The transverse-field Ising model on a 6-site fragment of the honeycomb lattice, at Γ = 1

With Pauli matrices on 6 sites, H = C − Γ Σ Xᵢ and C = Σ J ZᵢZⱼ over 5 bonds:
J = 1 on 1–2, 2–4, 3–4, 4–5, 5–6
Bound the lowest energy E₀.

Bounds are rounded outwards (lower ones down, upper ones up), and the values g(b) are rounded down before they are summed. Errors come from the printed bounds.

C is least, −5, in 2 configurations, such as {2,3,5} down. So −5 − 6×1 = −11 ≤ E₀ ≤ −6, the energy with every X = 1. Give each site half of its bonds' energy, of size at most ½Σ|J|. Xᵢ anticommutes with that, so E₀ ≥ −3×√(1² + 0.5²) − 2×√(1² + 1²) − √(1² + 1.5²) ≥ −7.986.

No off-diagonal element is positive, so E₀ ≥ min Hψ/ψ over configurations, for any ψ > 0 (Barta). Take ψ = r^(C/2) with r = 0.65. If flipping site i raises C by 2bᵢ, then Hψ/ψ = Σ g(bᵢ) with g(b) = −b/2 − 0.65ᵇ, which is at least −1.775 at b = 3, −1.423 at 2, −1.15 at 1, −1 at 0, −1.039 at −1, −1.367 at −2, −2.142 at −3. The worst configuration at each value of C:
C | configurations | down spins of the worst | Hψ/ψ
−5 | 2 | {2,3,5} | g(3) + 2g(2) + 3g(1) ≥ −8.071
−3 | 10 | {1,4} | g(3) + g(2) + 2g(1) + g(0) + g(−1) ≥ −7.537
−1 | 20 | {2,3} | g(2) + 3g(1) + g(−1) + g(−2) ≥ −7.279
1 | 20 | {2,3,4,5} | 2g(1) + 2g(0) + g(−1) + g(−3) ≥ −7.481
3 | 10 | {1} | g(1) + g(0) + 2g(−1) + g(−2) + g(−3) ≥ −7.737
5 | 2 | {} | 3g(−1) + 2g(−2) + g(−3) ≥ −7.993
So Barta's bound is E₀ ≥ −8.071.

The eigenvector certifies −7.32292 ≤ E₀ ≤ −7.32291. It has mean X ≈ 0.76, and weight ≈ 0.33 on the 2 minima of C. Optimized Barta and Rayleigh bounds, with sizes counted after symmetry, and errors from that upper end relative to the 1.32291 that it gains below −6:
  log ψ ∝ C (1 parameter): −8.058 (56%) and −7.247 (5.7%)
  a weight per bond (3 parameters): −7.918 (45%) and −7.251 (5.4%)
  + ZᵢZⱼ at distance 2 (6 parameters): −7.513 (14%) and −7.312 (0.82%)
  + all ZᵢZⱼ (9 parameters): −7.421 (7.4%) and −7.3199 (0.23%)
  + any function of each bᵢ (10 parameters): −7.381 (4.4%) and −7.3214 (0.11%)
Minimizing ⟨H⟩ subject only to ⟨O†O⟩ ≥ 0 needs no enumeration. It gives −7.447 (9.4%; 31 moments) with O spanned by 1 and single Paulis, −7.447 (9.4%; 44 moments) with bond ZZ too and −7.3293 (0.48%; 142 moments) with all bond strings.

The two simple lower bounds at other fields, each retuned:
Γ | anticommutation ≥ | r | Barta ≥ | E₀ ≤
0.25 | −5.26 | 0.38 | −5.38 | −5.13
3 | −18.81 | 0.8494 | −18.82 | −18.41
10 | −60.25 | 0.9513 | −60.26 | −60.12